A ground-state mean from energy bounds: the transverse-field Ising model on a star with five arms

Each site has a spin ½ with Pauli matrices X, Y, Z, and a string is a product of these. Enclose ⟨O⟩ in any ground state, for
  (a) H = −3Z₁Z₂ − 3Z₁Z₃ − 4Z₁Z₄ − 3Z₁Z₅ − 3Z₁Z₆ − X₁ − X₂ − X₃ − X₄ − X₅ − X₆
    O = X₁ + X₂ + X₃ + X₄ + X₅ + X₆
  (b) H = Z₁Z₂ + Z₁Z₃ + Z₁Z₄ + Z₁Z₅ + Z₁Z₆ − 4X₁ − 4X₂ − 4X₃ − 4X₄ − 4X₅ − 4X₆
    O = −Z₁Z₂ − Z₁Z₃ − Z₁Z₄ − Z₁Z₅ − Z₁Z₆

Bounds are rounded outwards (lower ones down, upper ones up). Percentages come from the rounded numbers as printed.

(a) For an upper bound, take these blocks side by side (unnormalized, with Z = 1 on ↑):
  |↓↑↓⟩ + |↓↓↑⟩ + 7|↓↓↓⟩ on sites 1, 3 and 4, with ⟨X₁⟩ = 0, ⟨Z₁⟩ = −1, ⟨X₃⟩ = ⟨X₄⟩ = 14/51, ⟨Z₁Z₃⟩ = ⟨Z₁Z₄⟩ = 49/51
  |↑⟩ + 5|↓⟩ on site 2, with ⟨X₂⟩ = 5/13, ⟨Z₂⟩ = −12/13
  |↑⟩ + 5|↓⟩ on site 5, with ⟨X₅⟩ = 5/13, ⟨Z₅⟩ = −12/13
  |↑⟩ + 5|↓⟩ on site 6, with ⟨X₆⟩ = 5/13, ⟨Z₆⟩ = −12/13
A term's mean is the product of its parts' means in the blocks. This gives ⟨H⟩ = −3·(−1)·(−12/13) − 3·(49/51) − 4·(49/51) − 3·(−1)·(−12/13) − 3·(−1)·(−12/13) − 5/13 − 14/51 − 14/51 − 5/13 − 5/13 ≤ −16.7360.

If K = H + λO has ⟨K⟩ ≥ L in every state, then in a ground state λ⟨O⟩ is at least L minus the trial energy.

For λ = 1/2, K = −3Z₁Z₂ − 3Z₁Z₃ − 4Z₁Z₄ − 3Z₁Z₅ − 3Z₁Z₆ − (1/2)X₁ − (1/2)X₂ − (1/2)X₃ − (1/2)X₄ − (1/2)X₅ − (1/2)X₆. On any set of mutually anticommuting strings P, Σ⟨P⟩² ≤ 1, because the operator Σ⟨P⟩P has the mean Σ⟨P⟩² and squares to that same number. These inequalities can be added with weights. The weighted sets
  2 × {Z₁Z₂, X₂}
  2 × {Z₁Z₃, X₃}
  1 × {Z₁Z₄, X₁}
  2 × {Z₁Z₄, X₄}
  2 × {Z₁Z₅, X₅}
  2 × {Z₁Z₆, X₆}
add up to 2⟨Z₁Z₂⟩² + 2⟨Z₁Z₃⟩² + 3⟨Z₁Z₄⟩² + 2⟨Z₁Z₅⟩² + 2⟨Z₁Z₆⟩² + ⟨X₁⟩² + 2⟨X₂⟩² + 2⟨X₃⟩² + 2⟨X₄⟩² + 2⟨X₅⟩² + 2⟨X₆⟩² ≤ 11. By Cauchy–Schwarz, with each squared coupling divided by its coefficient in that sum,
  ⟨K⟩² ≤ 11·(9/2 + 9/2 + 16/3 + 9/2 + 9/2 + (1/4)/1 + (1/4)/2 + (1/4)/2 + (1/4)/2 + (1/4)/2 + (1/4)/2) = 6391/24,
so ⟨O⟩ ≥ (−√(6391/24) + 16.736)/(1/2) ≥ 0.835.

For λ = −1/2, K = −3Z₁Z₂ − 3Z₁Z₃ − 4Z₁Z₄ − 3Z₁Z₅ − 3Z₁Z₆ − (3/2)X₁ − (3/2)X₂ − (3/2)X₃ − (3/2)X₄ − (3/2)X₅ − (3/2)X₆. The weighted sets
  1 × {Z₁Z₂, X₁}
  6 × {Z₁Z₂, X₂}
  1 × {Z₁Z₃, X₁}
  6 × {Z₁Z₃, X₃}
  3 × {Z₁Z₄, X₁}
  6 × {Z₁Z₄, X₄}
  1 × {Z₁Z₅, X₁}
  6 × {Z₁Z₅, X₅}
  1 × {Z₁Z₆, X₁}
  6 × {Z₁Z₆, X₆}
add up to 7⟨Z₁Z₂⟩² + 7⟨Z₁Z₃⟩² + 9⟨Z₁Z₄⟩² + 7⟨Z₁Z₅⟩² + 7⟨Z₁Z₆⟩² + 7⟨X₁⟩² + 6⟨X₂⟩² + 6⟨X₃⟩² + 6⟨X₄⟩² + 6⟨X₅⟩² + 6⟨X₆⟩² ≤ 37. By Cauchy–Schwarz,
  ⟨K⟩² ≤ 37·(9/7 + 9/7 + 16/9 + 9/7 + 9/7 + (9/4)/7 + (9/4)/6 + (9/4)/6 + (9/4)/6 + (9/4)/6 + (9/4)/6) = 170015/504,
so ⟨O⟩ ≤ (√(170015/504) − 16.736)/(1/2) ≤ 3.262.

Hence 0.835 ≤ ⟨O⟩ ≤ 3.262, which is 20% of [−6, 6]. Numerically (uncertified) ⟨O⟩ ≈ 1.593.

(b) For an upper bound, take these blocks side by side:
  5|↑↑↑⟩ + 6|↑↑↓⟩ + 6|↑↓↑⟩ + 7|↑↓↓⟩ + 7|↓↑↑⟩ + 6|↓↑↓⟩ + 6|↓↓↑⟩ + 5|↓↓↓⟩ on sites 1, 3 and 4, with ⟨X₁⟩ = 71/73, ⟨Z₁⟩ = 0, ⟨X₃⟩ = ⟨X₄⟩ = 72/73, ⟨Z₁Z₃⟩ = ⟨Z₁Z₄⟩ = −12/73
  |↑⟩ + |↓⟩ on site 2, with ⟨X₂⟩ = 1, ⟨Z₂⟩ = 0
  |↑⟩ + |↓⟩ on site 5, with ⟨X₅⟩ = 1, ⟨Z₅⟩ = 0
  |↑⟩ + |↓⟩ on site 6, with ⟨X₆⟩ = 1, ⟨Z₆⟩ = 0
This gives ⟨H⟩ = −12/73 − 12/73 − 4·(71/73) − 4 − 4·(72/73) − 4·(72/73) − 4 − 4 = −1760/73 ≤ −24.1095.

For λ = 1, K = −4X₁ − 4X₂ − 4X₃ − 4X₄ − 4X₅ − 4X₆. The weighted sets
  1 × {X₁}
  1 × {X₂}
  1 × {X₃}
  1 × {X₄}
  1 × {X₅}
  1 × {X₆}
add up to ⟨X₁⟩² + ⟨X₂⟩² + ⟨X₃⟩² + ⟨X₄⟩² + ⟨X₅⟩² + ⟨X₆⟩² ≤ 6. By Cauchy–Schwarz,
  ⟨K⟩² ≤ 6·(16 + 16 + 16 + 16 + 16 + 16) = 576,
so ⟨O⟩ ≥ (−√576 + 24.1095) ≥ 0.109.

For λ = −1, K = 2Z₁Z₂ + 2Z₁Z₃ + 2Z₁Z₄ + 2Z₁Z₅ + 2Z₁Z₆ − 4X₁ − 4X₂ − 4X₃ − 4X₄ − 4X₅ − 4X₆. The weighted sets
  1 × {Z₁Z₂, X₁}
  5 × {Z₁Z₂, X₂}
  1 × {Z₁Z₃, X₁}
  5 × {Z₁Z₃, X₃}
  1 × {Z₁Z₄, X₁}
  5 × {Z₁Z₄, X₄}
  1 × {Z₁Z₅, X₁}
  5 × {Z₁Z₅, X₅}
  1 × {Z₁Z₆, X₁}
  5 × {Z₁Z₆, X₆}
add up to 6⟨Z₁Z₂⟩² + 6⟨Z₁Z₃⟩² + 6⟨Z₁Z₄⟩² + 6⟨Z₁Z₅⟩² + 6⟨Z₁Z₆⟩² + 5⟨X₁⟩² + 5⟨X₂⟩² + 5⟨X₃⟩² + 5⟨X₄⟩² + 5⟨X₅⟩² + 5⟨X₆⟩² ≤ 30. By Cauchy–Schwarz,
  ⟨K⟩² ≤ 30·(4/6 + 4/6 + 4/6 + 4/6 + 4/6 + 16/5 + 16/5 + 16/5 + 16/5 + 16/5 + 16/5) = 676,
so ⟨O⟩ ≤ (√676 − 24.1095) ≤ 1.891.

Hence 0.109 ≤ ⟨O⟩ ≤ 1.891, which is 18% of [−5, 5]. Numerically ⟨O⟩ ≈ 0.639.